26 free fermions in a polyomino of 14 squares

· A B C ·
· D E F G
H I J K L
M N · · ·

A to N are unit squares. Spinless fermions fill the lowest 26 levels λₙ of the continuum −∇² in their union, which has hard walls. Bound each level and the total energy. Which particle numbers close a shell?

Bounds, including those on the gaps between levels, are rounded outwards (lower ones down, upper ones up). Gaps and percentages come from the printed bounds.

With area 14, the Li–Yau bound on the sum is 2π×26²/14 ≥ 303.3. Cutting the region into rectangles, and freeing each side that isn't entirely wall, lowers every level. A rectangle's levels are π² times the sum of (half-waves/length)² along x and y:

piece | size | hard on | levels/π²
AD | 1×2 | left, top | (1/2)² + (1/4)² = 5/16; (1/2)² + (3/4)² = 13/16; (1/2)² + (5/4)² = 29/16; (3/2)² + (1/4)² = 37/16; too high: (3/2)² + (3/4)² = 45/16
BCEFJK | 2×3 | bottom, top | 0 + (1/3)² = 1/9; (1/2)² + (1/3)² = 13/36; 0 + (2/3)² = 4/9; (1/2)² + (2/3)² = 25/36; 0 + 1 = 1; 1 + (1/3)² = 10/9; (1/2)² + 1 = 5/4; 1 + (2/3)² = 13/9; 0 + (4/3)² = 16/9; 1 + 1 = 2; (1/2)² + (4/3)² = 73/36; (3/2)² + (1/3)² = 85/36; too high: (3/2)² + (2/3)² = 97/36
GL | 1×2 | right, bottom, top | (1/2)² + (1/2)² = 1/2; (1/2)² + 1 = 5/4; too high: (1/2)² + (3/2)² = 5/2
HIMN | 2×2 | left, bottom | (1/4)² + (1/4)² = 1/8; (1/4)² + (3/4)² = 5/8; (3/4)² + (1/4)² = 5/8; (3/4)² + (3/4)² = 9/8; (1/4)² + (5/4)² = 13/8; (5/4)² + (1/4)² = 13/8; (3/4)² + (5/4)² = 17/8; (5/4)² + (3/4)² = 17/8; too high: (1/4)² + (7/4)² = 25/8

Hard partitions raise every level:

piece | size | levels/π²
ABCDEFIJK | 3×3 | (1/3)² + (1/3)² = 2/9; (1/3)² + (2/3)² = 5/9; (2/3)² + (1/3)² = 5/9; (2/3)² + (2/3)² = 8/9; (1/3)² + 1 = 10/9; 1 + (1/3)² = 10/9; (2/3)² + 1 = 13/9; 1 + (2/3)² = 13/9; (1/3)² + (4/3)² = 17/9; (4/3)² + (1/3)² = 17/9; 1 + 1 = 2; (2/3)² + (4/3)² = 20/9; (4/3)² + (2/3)² = 20/9; 1 + (4/3)² = 25/9; (4/3)² + 1 = 25/9; (1/3)² + (5/3)² = 26/9; (5/3)² + (1/3)² = 26/9; (2/3)² + (5/3)² = 29/9; (5/3)² + (2/3)² = 29/9; too high: (4/3)² + (4/3)² = 32/9
GL | 1×2 | 1 + (1/2)² = 5/4; 1 + 1 = 2; 1 + (3/2)² = 13/4; too high: 2² + (1/2)² = 17/4
H | 1×1 | 1 + 1 = 2; too high: 1 + 2² = 5
MN | 2×1 | (1/2)² + 1 = 5/4; 1 + 1 = 2; (3/2)² + 1 = 13/4; too high: (1/2)² + 2² = 17/4

Crouzeix–Raviart levels μₙ on triangles of diameter at most h give 1/λₙ ≤ 1/μₙ + (0.1893h)² (Liu). This proves λ₂₉ ≥ 32.2, which lets the Lehmann–Goerisch method turn 28 piecewise polynomial Ritz functions into lower bounds. Level by level, there are four lower bounds and two upper ones:

n | ≥ cut | ≥ enclosing 5×4 box | ≥ Liu | ≥ Lehmann | ≤ Ritz | ≤ partitioned
1 | 1.09 | 1.01 | 1.88 | 1.89360 | 1.89361 | 2.20
2 | 1.23 | 2.19 | 3.76 | 3.78652 | 3.78654 | 5.49
3 | 3.08 | 2.86 | 4.43 | 4.45039 | 4.45041 | 5.49
4 | 3.56 | 4.04 | 5.76 | 5.77816 | 5.77817 | 8.78
5 | 4.38 | 4.16 | 6.81 | 6.83105 | 6.83106 | 10.97
6 | 4.93 | 5.94 | 8.51 | 8.56154 | 8.56156 | 10.97
7 | 6.16 | 6.02 | 10.32 | 10.38030 | 10.38032 | 12.34
8 | 6.16 | 6.93 | 10.83 | 10.89660 | 10.89662 | 12.34
9 | 6.85 | 7.13 | 11.77 | 11.86161 | 11.86164 | 14.26
10 | 8.01 | 8.78 | 12.52 | 12.59463 | 12.59464 | 14.26
11 | 9.86 | 9.10 | 12.58 | 12.65048 | 12.65049 | 18.65
12 | 10.96 | 10.26 | 15.01 | 15.10323 | 15.10324 | 18.65
13 | 11.10 | 10.48 | 15.89 | 15.98719 | 15.98721 | 19.74
14 | 12.33 | 11.44 | 17.13 | 17.28808 | 17.28812 | 19.74
15 | 12.33 | 11.86 | 18.35 | 18.51290 | 18.51293 | 19.74
16 | 14.25 | 12.33 | 19.60 | 19.73920 | 19.73921 | 19.74
17 | 16.03 | 13.42 | 20.08 | 20.30238 | 20.30249 | 21.94
18 | 16.03 | 14.82 | 20.78 | 20.96247 | 20.96250 | 21.94
19 | 17.54 | 15.42 | 22.25 | 22.49470 | 22.49480 | 27.42
20 | 17.88 | 15.81 | 23.12 | 23.38416 | 23.38428 | 27.42
21 | 19.73 | 16.18 | 24.48 | 24.77460 | 24.77481 | 28.52
22 | 20.01 | 16.67 | 25.51 | 25.77644 | 25.77681 | 28.52
23 | 20.97 | 17.00 | 25.74 | 26.02057 | 26.02091 | 31.81
24 | 20.97 | 18.97 | 27.42 | 27.72379 | 27.72450 | 31.81
25 | 22.82 | 19.73 | 27.97 | 28.34709 | 28.34760 | 32.08
26 | 23.30 | 19.76 | 29.20 | 29.56998 | 29.57154 | 32.08

Below, bracketing sums the cut and partitioned columns, and the finer Liu row and the last row sum theirs. The other rows are separate runs. Rows with a polynomial degree use Lehmann–Goerisch and Ritz, on meshes that are plain or graded towards the re-entrant corners. Liu's totals are compared with the last upper bound.

method | size | total ≥ | total ≤ | gap/upper | time
bracketing | 4 and 4 pieces | 311 | 497 | 37% | –
Liu, h = 0.35 | 636 edges | 373.7 | – | 12% | 0.2 s
Liu, h = 0.088 | 10608 edges | 421.7 | – | 0.93% | 4.3 s
degree 2 | 189 functions | no bound, as Ritz value 28 is 33.19 | 443.3 | – | 30 ms
degree 3 | 451 functions | 419.7 | 426.8 | 1.7% | 90 ms
degree 3, graded | 757 functions | 422.0 | 426.4 | 1.0% | 0.1 s
degree 5, graded | 3051 functions | 425.6716 | 425.6761 | 0.0011% | 0.5 s

With λ₂₇ ≥ 30.50325, the lower bounds' mean spacing is 1.10. The widest proved gaps follow eleven particles (at least 2.45, or 2.2 spacings), one particle (at least 1.89, or 1.7 spacings) and six particles (at least 1.81, or 1.6 spacings). Even the narrowest, after ten particles, is at least 0.055, so all 26 levels are simple.